SU(2) electrons at fillings 1/3, 9/10 and 5/3 of the n = 2 Landau level, near a stronger dielectric

Electrons with two degenerate flavours on the infinite plane are confined to the n = 2 Landau level, with ν particles per flux quantum. Lengths are in magnetic lengths ℓ, and energies in e²/ℓ. A half-space with 3 times the host's permittivity begins at distance 1, which gives each unit charge an image −0.5. The pair potential is v(r) = 1/r − 0.5/√(r² + 4), with transform v̂(k) = 2π(1 − 0.5 exp(−2k))/k. The level's form factor is F = 1 − x + (1/8)x², with x = k². We bound ε, the least interaction energy per particle less the uniform mean field, over all flavour states, in this projected model.

Bounds are rounded outwards: lower ones and their terms down, and upper ones (the trial states' energies) up. Gaps and percentages come from the printed numbers.

The guiding centres Rⱼ have a structure factor s = ⟨|Σⱼ exp(ik·Rⱼ)|²⟩/N ≥ 0, averaged over angles and without the mean density's peak. Write x = k² and [f] = ∫s f exp(−x/2) dx. A particle has on average aₘ = 2ν − 2(−1)ᵐ + [Lₘ] ≥ 0 partners of relative angular momentum m, with Laguerre's Lₘ(x). Swapping a pair's flavours gives −(−1)ᵐ, so the SU(2) generators' structure factor, also nonnegative, has moments [Lₘ]′ = 3 − (3/2)aₘ for even m and −3 + (1/2)aₘ for odd m. Pairs of holes can't be negative in number either, so aₘ ≥ 12 − 12/ν for odd m and 4 − 4/ν for even m. With U = (1 − x + (1/8)x²)² v̂/(4π), ε = ε₀ + [U]/2, where ε₀ = −½∫U exp(−x/2) dx = −0.32529, rounded down. Since s ≥ 0, any W ≤ U has [W] ≤ [U], and any Y ≥ 0 has [Y] ≥ 0. A certificate is a W whose moment the constraints bound from below. Interval arithmetic proves each inequality for all x > 0.

ν = 1/3.
W = 0.0752L₀ + 0.04335L₂ + 0.0134L₃ + 0.0611L₄ + 0.0097L₅ = 0.20275 − 0.4198x + 0.54715x²/2 − 0.3548x³/6 + 0.1096x⁴/24 − 0.0097x⁵/120 ≤ U
Y = 0.0002L₀ + 0.0001L₂ = 0.0003 − 0.0002x + 0.0001x²/2 ≥ 0

x | 0.5 | 1.2 | 2.4 | 4 | 6.2 | 9.6 | 14.3
U | 0.1753 | 0.0002 | 0.1459 | 0.2477 | 0.0312 | 1.375 | 19.87
W | 0.0541 | 0.00002 | 0.0986 | 0.2025 | 0.0304 | 1.264 | 19.85
Y | 0.0002 | 0.0001 | 0.0001 | 0.0003 | 0.0010 | 0.0030 | 0.0077

So [W] − [Y]′ = 0.3122 − 0.4055ν + 0.0755a₀ + 0.0435a₂ + 0.0134a₃ + 0.0611a₄ + 0.0097a₅, and ε ≥ −0.32529 + 0.08851 = −0.23678.

ν = 9/10.
W = 0.039885L₀ + 0.02655L₂ + 0.04009L₄ + 0.00033L₇ = 0.106855 − 0.21577x + 0.27402x²/2 − 0.17191x³/6 + 0.05164x⁴/24 − 0.00693x⁵/120 + 0.00231x⁶/720 − 0.00033x⁷/5040 ≤ U
Y = 0.00001L₀ ≥ 0

x | 0.5 | 1.2 | 1.3 | 2 | 5.3 | 6.8 | 10 | 15
U | 0.1753 | 0.0002 | 0.0033 | 0.0858 | 0.1344 | 0.0001 | 1.935 | 25.75
W | 0.0298 | 0.00004 | 0.0009 | 0.0269 | 0.0660 | 0.0001 | 1.294 | 21.43
Y | 0.00001 | 0.00001 | 0.00001 | 0.00001 | 0.00001 | 0.00001 | 0.00001 | 0.00001

So [W] − [Y]′ = 0.21236 − 0.21371ν + 0.0399a₀ + 0.02655a₂ + 0.04009a₄ + 0.00033a₇, and ε ≥ −0.32529 + 0.01001 = −0.31528.

ν = 5/3.
W = 0.0751L₀ − 0.00005L₁ + 0.0432L₂ + 0.01345L₃ + 0.06105L₄ + 0.00975L₅ = 0.2025 − 0.41965x + 0.54735x²/2 − 0.35515x³/6 + 0.1098x⁴/24 − 0.00975x⁵/120 ≤ U
Y = 0.0004L₀ − 0.0001L₁ + 0.0002L₂ − 0.0001L₃ + 0.0001L₄ − 0.0001L₅ = 0.0004 + 0.0001x − 0.0005x²/2 + 0.0007x³/6 − 0.0004x⁴/24 + 0.0001x⁵/120 ≥ 0

x | 0.5 | 1.2 | 2.4 | 4 | 6.2 | 9.6 | 14.3
U | 0.1753 | 0.0002 | 0.1459 | 0.2477 | 0.0312 | 1.375 | 19.87
W | 0.0540 | 0.00001 | 0.0988 | 0.2024 | 0.0295 | 1.259 | 19.80
Y | 0.0004 | 0.0003 | 0.0003 | 0.0009 | 0.0022 | 0.0079 | 0.0932

So [W] − [Y]′ = 0.03488 + 0.0757(a₀ − 8/5) + 0.0435(a₂ − 8/5) + 0.0135(a₃ − 24/5) + 0.0612(a₄ − 8/5) + 0.0098(a₅ − 24/5), and ε ≥ −0.32529 + 0.01744 = −0.30785.

Upper bounds come from Hartree–Fock states with full flavours and one partly filled. Uniform occupation f of a flavour gives its particles fε₀.

State | ν = 1/3 | ν = 9/10 | ν = 5/3
uniform occupation | −0.1084 | −0.2927 | −0.2819
stripes | −0.2004 (period 6.1) | −0.3027 (period 6.9) | −0.3003 (period 6.1)
triangular Wigner crystal | −0.1841 | −0.3054 (of holes) | −0.2970 (of holes)
triangular crystal of 2-particle bubbles | −0.2080 | −0.2993 (of holes) | −0.3018 (of holes)
triangular crystal of 3-particle bubbles | −0.2027 | – | −0.3007 (of holes)
triangular crystal of 4-particle bubbles | −0.1818 | – | −0.2965 (of holes)

Optimized lower bounds follow, first from the pair constraints up to a given m, and last with one group of them left out.

Constraints | ν = 1/3 | ν = 9/10 | ν = 5/3 | Time
s ≥ 0 alone | −0.3253 | −0.3253 | −0.3253 | –
m ≤ 1 | −0.3253 | −0.3253 | −0.3253 | 0.2 s
m ≤ 3 | −0.3253 | −0.3253 | −0.3253 | 0.2 s
m ≤ 5 | −0.2361 | −0.3178 | −0.3075 | 0.1 s
m ≤ 7 | −0.2335 | −0.3153 | −0.3070 | 0.2 s
m ≤ 11 | −0.2334 | −0.3153 | −0.3070 | 0.2 s
m ≤ 15 | −0.2334 | −0.3153 | −0.3070 | 0.4 s
m ≤ 19 | −0.2334 | −0.3152 | −0.3069 | 0.5 s
m ≤ 19 without aₘ ≥ 0 | −0.3253 | −0.3253 | −0.3069 | –
m ≤ 19 without the flavour channel | −0.2334 | −0.3153 | −0.3070 | –
m ≤ 19 without hole pairs | – | – | −0.3253 | –

With gaps relative to the best trial energy:
At ν = 1/3, −0.2334 ≤ ε ≤ −0.2080 (12%); at maximal polarization, the pair constraints of the one partly filled flavour give ε ≥ −0.2327.
At ν = 9/10, −0.3152 ≤ ε ≤ −0.3054 (3.2%); at maximal polarization, the pair constraints of the one partly filled flavour give ε ≥ −0.3060.
At ν = 5/3, −0.3069 ≤ ε ≤ −0.3018 (1.7%); at maximal polarization, the pair constraints of the one partly filled flavour give ε ≥ −0.3068.

The first amplitudes at the relaxations' optima are uncertified, and 0 means under 0.0005.

m | 0 | 1 | 2 | 3 | 4 | 5 | 6 | 7
pseudopotential Vₘ | 0.362 | 0.228 | 0.251 | 0.201 | 0.230 | 0.159 | 0.132 | 0.116
ν = 1/3: aₘ with pair constraints | 0 | 1.22 | 0 | 0 | 0 | 0 | 0 | 0
in the best trial state | 0 | 1.04 | 0 | 0.38 | 0 | 1.08 | 0 | 1.63
ν = 9/10: aₘ with pair constraints | 0 | 3.61 | 0 | 3.48 | 0 | 2.18 | 3.02 | 0
in the best trial state | 0 | 3.56 | 0 | 3.56 | 0 | 3.56 | 0 | 3.56
ν = 5/3: aₘ with pair constraints | 1.60 | 5.04 | 1.60 | 4.80 | 1.60 | 4.80 | 1.60 | 4.80